The spinless Salpeter equation for a particle of mass 0.5 in a sum of two powers

In the continuum in three dimensions (ħ = c = 1), H = √(p² + 0.25) + V(r), with V = r^(2/3) − 4/r^(2/3). Bound the lowest level E for ℓ = 0, 1 and 3. Gaps are relative to the kinetic energy, without the rest mass.

Bounds are rounded outwards (lower ones down, upper ones up). Gaps and other percentages come from the printed numbers.

Two local substitutes for the root give lower bounds. One is Herbst's inequality, which in the sector ℓ is |p| ≥ C/r with C = 2Γ(ℓ/2 + 1)²/Γ(ℓ/2 + ½)². It's applied after √(p² + 0.25) ≥ s|p| + 0.5√(1 − s²) for any s in [0, 1]. The other uses that the square root is operator monotone: for any φ(r), 0.25 + p² ≥ M = 0.25 + φ′ + (2ℓ + 2)φ/r − φ², so H ≥ V + √M if M ≥ 0. From above, the root lies below each tangent (0.25 + p² + μ²)/(2μ), which gives a Schrödinger operator, and Ritz's method can take it exactly in momentum space. All bounds are proved in interval arithmetic. Brackets show the gap to the best bound on the other side.

For ℓ = 0, where the kinetic energy is about 24.5 (uncertified):
- With C = 2/π and s = 1, V + C/r ≥ −23.34, with its minimum at r ≈ 0.014, so E ≥ −23.4 (46%).
- φ = 0.5/r gives M = 0.25/r² + 0.25 and E ≥ −37.9 (105%), tightest at r ≈ 0.0066.
- φ = 0.06/r + 1.07/(0.02 + r) gives M = 0.0564/r² + 0.25 + 2.0116/(r(0.02 + r)) − 2.2149/(0.02 + r)² and E ≥ −18.7 (27%), tightest at r ≈ 0.025.
- The best φ solves a Klein–Gordon problem: a validated node count shows 0.25 + p² ≥ max(−16.8 − V, 0)², so E ≥ −16.8 (19%).
- The nonrelativistic tangent μ = 0.5 adds 0.5 to the level of p² + V, at most −1.80, so E ≤ −1.3 (63%).
- The tangent μ = 18 adds about 9.01 to the level of p²/36 + V, at most −16.87, so E ≤ −7.8 (37%).
- The radial function e^(−27r) has ⟨V⟩ ≈ −33.88 and ⟨p²⟩ = 729, so Jensen's inequality would put its kinetic term below 27.01. Its momentum density, ∝ p²/(p² + 729)⁴, gives about 22.93, so E ≤ −10.9 (24%).
- Polynomials of 4, 6 and 8 terms times e^(−40r) give E ≤ −11.789, −12.031 and −12.100 (2.4 s).
So −16.8 ≤ E ≤ −12.100, a gap of 19%. The last Ritz step gained 1.5% of that.

For ℓ = 1, where the kinetic energy is about 6.15 (uncertified):
- With C = π/2 and s = 1, V + C/r ≥ −3.506, with its minimum at r ≈ 0.19, so E ≥ −3.51 (21%).
- φ = 1.5/r gives M = 2.25/r² + 0.25 and E ≥ −3.90 (27%), tightest at r ≈ 0.17.
- φ = 0.35/r + 6.7e^(−r) gives M = 0.9275/r² + 0.25 + 22.11e^(−r)/r − 6.7e^(−r) − 44.89e^(−2r) and E ≥ −2.54 (4.9%), tightest at r ≈ 0.11 and 0.43.
- φ = 0.16/r + 7.31e^(−r) + 2.81e^(−10r) gives M = 0.4544/r² + 0.25 + 26.9008e^(−r)/r − 7.31e^(−r) − 53.4361e^(−2r) + 10.3408e^(−10r)/r − 28.1e^(−10r) − 41.0822e^(−11r) − 7.8961e^(−20r) and E ≥ −2.50 (4.3%), tightest at r ≈ 0.050 and 0.43.
- The best φ gives E ≥ −2.47 (3.8%).
- The nonrelativistic tangent μ = 0.5 adds 0.5 to the level of p² + V, at most 0.233, so E ≤ 0.74 (52%).
- The tangent μ = 5.8 adds about 2.922 to the level of p²/11.6 + V, at most −4.475, so E ≤ −1.55 (15%).
- The radial function r e^(−7r) has ⟨V⟩ ≈ −8.473 and ⟨p²⟩ = 49, so Jensen's inequality would put its kinetic term below 7.018. Its momentum density, ∝ p⁴/(p² + 49)⁶, gives about 6.362, so E ≤ −2.11 (5.9%).
- Polynomials of 4, 6 and 8 terms times r e^(−10r) give E ≤ −2.2048, −2.2325 and −2.2377 (2.2 s).
So −2.47 ≤ E ≤ −2.2377, a gap of 3.8%. The last Ritz step gained 2.2% of that.

For ℓ = 3, where the kinetic energy is about 2.76 (uncertified):
- With C = 9π/8 and s = 0.99, V + 0.99C/r ≥ 0.492, with its minimum at r ≈ 1.1, and the mass adds about 0.071, so E ≥ 0.56 (12%).
- φ = 3.5/r gives M = 12.25/r² + 0.25 and E ≥ 0.53 (14%), tightest at r ≈ 1.1.
- φ = 1.7/r + 2.64r e^(−0.5r) gives M = 9.01/r² + 0.25 + 14.784e^(−0.5r) − 1.32r e^(−0.5r) − 6.9696r²e^(−r) and E ≥ 0.852 (1.9%), tightest at r ≈ 0.92 and 2.3.
- φ = 1.67/r + 2.607r e^(−0.5r) − 9e^(−5r) gives M = 8.9011/r² + 0.25 + 14.75562e^(−0.5r) − 1.3035r e^(−0.5r) − 6.796449r²e^(−r) − 41.94e^(−5r)/r + 45e^(−5r) + 46.926r e^(−5.5r) − 81e^(−10r) and E ≥ 0.875 (1.0%), tightest at r ≈ 0.41, 0.98 and 2.0.
- The best φ gives E ≥ 0.879 (0.87%).
- The nonrelativistic tangent μ = 0.5 adds 0.5 to the level of p² + V, at most 2.0241, so E ≤ 2.525 (60%).
- The tangent μ = 3.2 adds about 1.6391 to the level of p²/6.4 + V, at most −0.5763, so E ≤ 1.063 (6.7%).
- The radial function r³ e^(−3.4r) has ⟨V⟩ ≈ −2.3487 and ⟨p²⟩ = 11.56, so Jensen's inequality would put its kinetic term below 3.4366. Its momentum density, ∝ p⁸/(p² + 11.56)¹⁰, gives about 3.2596, so E ≤ 0.911 (1.2%).
- Polynomials of 4, 6 and 8 terms times r³ e^(−3r) give E ≤ 0.90409, 0.90323 and 0.90310 (1.7 s).
So 0.879 ≤ E ≤ 0.90310, a gap of 0.87%. The last Ritz step gained 0.54% of that.

The step from ℓ = 0 to ℓ = 1 is therefore between 9.6 and 14.6.